Casimir inequalities for a spin-½ Heisenberg strip with three sites, one square and one pentagon per cell

Each cell n ∈ ℤ has spins aₙ, bₙ and cₙ of length ½ (ħ = 1), and

H = Σₙ [aₙ·bₙ + aₙ·bₙ₊₁ + bₙ·aₙ₊₁ + bₙ·cₙ₊₁ + cₙ·aₙ₊₂].

Bound the ground-state energy per cell, e, in exact rationals by adding angular momenta.

Bounds and percentage ranges are rounded outwards (lower ends down, upper ends up). The gap and percentages come from the printed bounds.

Averaged over n, let x = ⟨aₙ·bₙ⟩, y = ⟨aₙ·bₙ₊₁⟩, z = ⟨bₙ·aₙ₊₁⟩ and u = ⟨bₙ·cₙ₊₁ + cₙ·aₙ₊₂⟩/2, so that e = x + y + z + 2u. A block here is two groups of spins, with one coupling inside each and one between them. The pairs in a group of total length A add up to [A(A + 1) − Σs(s + 1)]/2, and groups of lengths A ≥ B have a scalar product in [−B(A + 1), AB]. A block's lowest level, averaged over its images under the lattice's symmetries, is a linear inequality on the means, and a linear program combines these.

Single bonds give x ≥ −3/4, y ≥ −3/4, z ≥ −3/4 and u ≥ −3/4, so e ≥ −3/4 − 3/4 − 3/4 − 3/2 = −15/4 = −3.75.

Blocks of three spins:
- b₁·(a₁ + c₂) ≥ −½×(1 + 1), so x + u ≥ −1 (the last optimum had −3/2).
- b₂·(a₁ + a₃) ≥ −½×(1 + 1), so y + z ≥ −1 (was −3/2).
- b₂·(a₁ + c₃) ≥ −½×(1 + 1), so y + u ≥ −1 (was −3/2).
- b₁·(a₂ + c₂) ≥ −½×(1 + 1), so z + u ≥ −1 (was −3/2).
Then e = (x + u) + (1/2)(y + z) + (1/2)(y + u) + (1/2)(z + u) ≥ −1 − 1/2 − 1/2 − 1/2 = −5/2 = −2.5. An optimal point is x = −1/2, y = −1/2, z = −1/2, u = −1/2.

Blocks of up to four spins:
- b₂·(a₁ + a₂ + c₃) ≥ −½×(3/2 + 1), so x + y + u ≥ −5/4 (was −3/2).
- b₁·(a₁ + a₂ + c₂) ≥ −½×(3/2 + 1), so x + z + u ≥ −5/4 (was −3/2).
- b₂·(a₁ + a₃ + c₃) ≥ −½×(3/2 + 1), so y + z + u ≥ −5/4 (was −3/2).
- c₂·(b₁ + a₄) ≥ −½×(1 + 1), so u ≥ −1/2.
Then e = (1/2)(x + y + u) + (1/2)(x + z + u) + (1/2)(y + z + u) + (1/2)u ≥ −5/8 − 5/8 − 5/8 − 1/4 = −17/8 = −2.125. An optimal point is x = −3/8, y = −3/8, z = −3/8, u = −1/2.

Blocks of five spins:
- b₂·(a₁ + a₂ + a₃ + c₃) ≥ −½×(2 + 1), so x + y + z + u ≥ −3/2 (was −13/8).
Then e = (x + y + z + u) + u ≥ −3/2 − 1/2 = −2. An optimal point is x = −1/4, y = −1/2, z = −1/4, u = −1/2. Such blocks of six gain nothing in x, y, z and u alone.

All two-group blocks of up to six among nine consecutive spins (ordered a₁, b₁, c₁, a₂, …), with 16 unknowns, give e ≥ −1.8632 from 15 inequalities, a separate certificate that is not printed.

From above, take products of blocks in which two groups at full length are coupled to their least total spin. The projection theorem gives the moments, and a bond between blocks has their product. Periods of 1, 2 and 3 cells were searched.
- Single spins, repeated every cell: point a₁, c₁ up and b₁ down. Then x = −1/4, y = −1/4, z = −1/4 and u = (−1/4 + 1/4)/2 = 0, so e ≤ −3/4 = −0.75.
- Pairs, repeated every two cells: couple b₁ with c₂ to a singlet, so that ⟨b₁·c₂⟩ = −3/4; likewise c₁ with a₃; likewise a₂ with b₂. Then x = (0 − 3/4)/2 = −3/8, y = 0, z = 0 and u = (−2×3/4 + 2×0)/4 = −3/8, so e ≤ −9/8 = −1.125.
- Up to five spins: nothing lower was found.

Numerically, locally translation-invariant density matrices on 11 spins certify e ≥ −1.706 (1 s for the best cluster tried), and a matrix-product state of bond dimension 32 certifies e ≤ −1.577 (2 s). The gap between the rational bounds −1.8632 (from all two-group blocks) and −9/8 is 0.738, about 47% of |e| ≈ 1.577. By the numerical bounds, the rational lower bound's own error is 21 to 39% of that gap.

The matrix-product state has x = −0.360, y = −0.243, z = −0.204 and u = −0.385 (uncertified). Its excess over −2, which includes its own error, is the sum of each inequality's slack times its multiplier:

inequality | slack | multiplier | product
x + y + z + u ≥ −3/2 | 0.308 | 1 | 0.308
u ≥ −1/2 | 0.115 | 1 | 0.115

These products, from the rounded means, add up to 0.423.

With coupling J on the u bonds, e = x + y + z + 2Ju. Keep to coupled pairs. Other blocks then matter too:
- b₂·(a₁ + a₂ + a₃) ≥ −½×(3/2 + 1), so x + y + z ≥ −5/4.

J | optimal x, y, z, u | e ≥
0 to 1/2 | −1/4, −3/4, −1/4, −1/4 | −5/4 − (1/2)J
1/2 to 4 | −1/4, −1/2, −1/4, −1/2 | −1 − J